The low levels of Li₂He₂H₃¹²⁺ as an evenly spaced chain

Nuclei 1–7, of charges 1, 2, 3, 1, 3, 2, 1, are fixed on the z axis at 0, 0.5, 1, 1.5, 2, 2.5 and 3. An electron in ℝ³, at distances r₁, …, r₇ from them, has H = −½Δ − 1/r₁ − 2/r₂ − 3/r₃ − 1/r₄ − 3/r₅ − 2/r₆ − 1/r₇ in atomic units. Which levels lie below −6.845, and in what order?

Bounds are rounded outwards (lower ones down, upper ones up). Gaps come from the printed bounds.

The point group D∞h makes the sites within {1,7}, {2,6} and {3,5} equivalent. Sectors with axial angular momentum 0, 1, 2 are σ, π, δ, and g or u is the parity; πu and πg are 2-fold. The second level of σg is called 2σg. One s orbital on each of the 7 sites spans 4×σg and 3×σu, and the 21 p orbitals span 3×σg, 4×σu, 4×πu and 3×πg.

The table gives the distances Rᵢⱼ and, from their unrounded values, the potential of the other charges Zⱼ and ⟨H⟩ (rounded up) in each nucleus's own 1s orbital.
site | to 1 | to 2 | to 3 | to 4 | to 5 | to 6 | to 7 | Σ Zⱼ/Rᵢⱼ | 1s energy
1 | 0 | 0.5 | 1 | 1.5 | 2 | 2.5 | 3 | 10.3 | −7.59
2 | 0.5 | 0 | 0.5 | 1 | 1.5 | 2 | 2.5 | 12.4 | −12.1
3 | 1 | 0.5 | 0 | 0.5 | 1 | 1.5 | 2 | 11.8 | −15.5
4 | 1.5 | 1 | 0.5 | 0 | 0.5 | 1 | 1.5 | 17.3 | −9.96

By Birman–Schwinger, the levels below −(3.7)²/2 are as many as the eigenvalues above 3.7 of Σ ZᵢPᵢₙ/n, where Zᵢ is site i's charge and Pᵢₙ projects on its shell n of Sturmians (hydrogen orbitals with exponent 3.7) in the inner product of −½Δ + 6.845. Past shell N, replacing 1/n by 0 can only lower that count, and by 1/(N+1) only raise it. The larger count is finite once 13/(N+1) < 3.7, from N = 3 on. Interval arithmetic gives these numbers of levels in each sector, and of states in all:
N | σg | σu | πu | πg | others | states | time
2 | ≥1 | ≥1 | ≥0 | ≥0 | ≥0 | ≥2 | 40 ms
3 | 2–5 | 1–4 | 0–2 | 0–2 | 0–1 | 3–19 | 80 ms
4 | 2–4 | 1–4 | 1 | 0–1 | 0 | 5–12 | 0.1 s
6 | 3 | 2 | 1 | 1 | 0 | 9 | 0.1 s
Once angular momentum 3 has no level, the centrifugal term empties all higher ones. So exactly 9 states, not counting spin, lie below −6.845.

Moving the exponent from 3.7 until a count changes encloses each level E.
level | N=4 (0.2 s) | N=8 (0.3 s) | N=20 (5.4 s) | functions | last gap/(−E)
1σg | [−17.6, −14.6] | [−16.72, −16.40] | [−16.631, −16.611] | 740 | 0.1%
2σg | [−12.4, −8.2] | [−11.24, −10.79] | [−11.136, −11.121] | 740 | 0.1%
3σg | [−9.08, −6.28] | [−7.86, −7.49] | [−7.736, −7.715] | 740 | 0.3%
1σu | [−16.5, −12.4] | [−15.26, −14.77] | [−15.128, −15.100] | 730 | 0.2%
2σu | [−11.1, −5.8] | [−9.36, −8.62] | [−9.164, −9.133] | 730 | 0.3%
1πu | [−9.73, −8.11] | [−9.386, −9.302] | [−9.3704, −9.3691] | 670 | 0.01%
1πg | [−8.38, −5.57] | [−7.70, −7.51] | [−7.6644, −7.6619] | 660 | 0.03%
Of 17 pairs of levels in different sectors, these columns order 6, 15 and 17. N = 20 proves 1σg < 1σu < 2σg < 1πu < 2σu < 3σg < 1πg.

The first excitation, to 1σu, costs between 1.48 and 1.54.

With all lengths times 0.5, N = 20 gives 1σg in [−26.2524, −26.2442], 1σu in [−20.677, −20.664], 2σg in [−13.2043, −13.1965], 1πu in [−13.16561, −13.16500], 2σu in [−9.462, −9.447], 3σg in [−10.1095, −10.1016] and 1πg in [−9.1183, −9.1171]. So on the way 2σu crosses 3σg.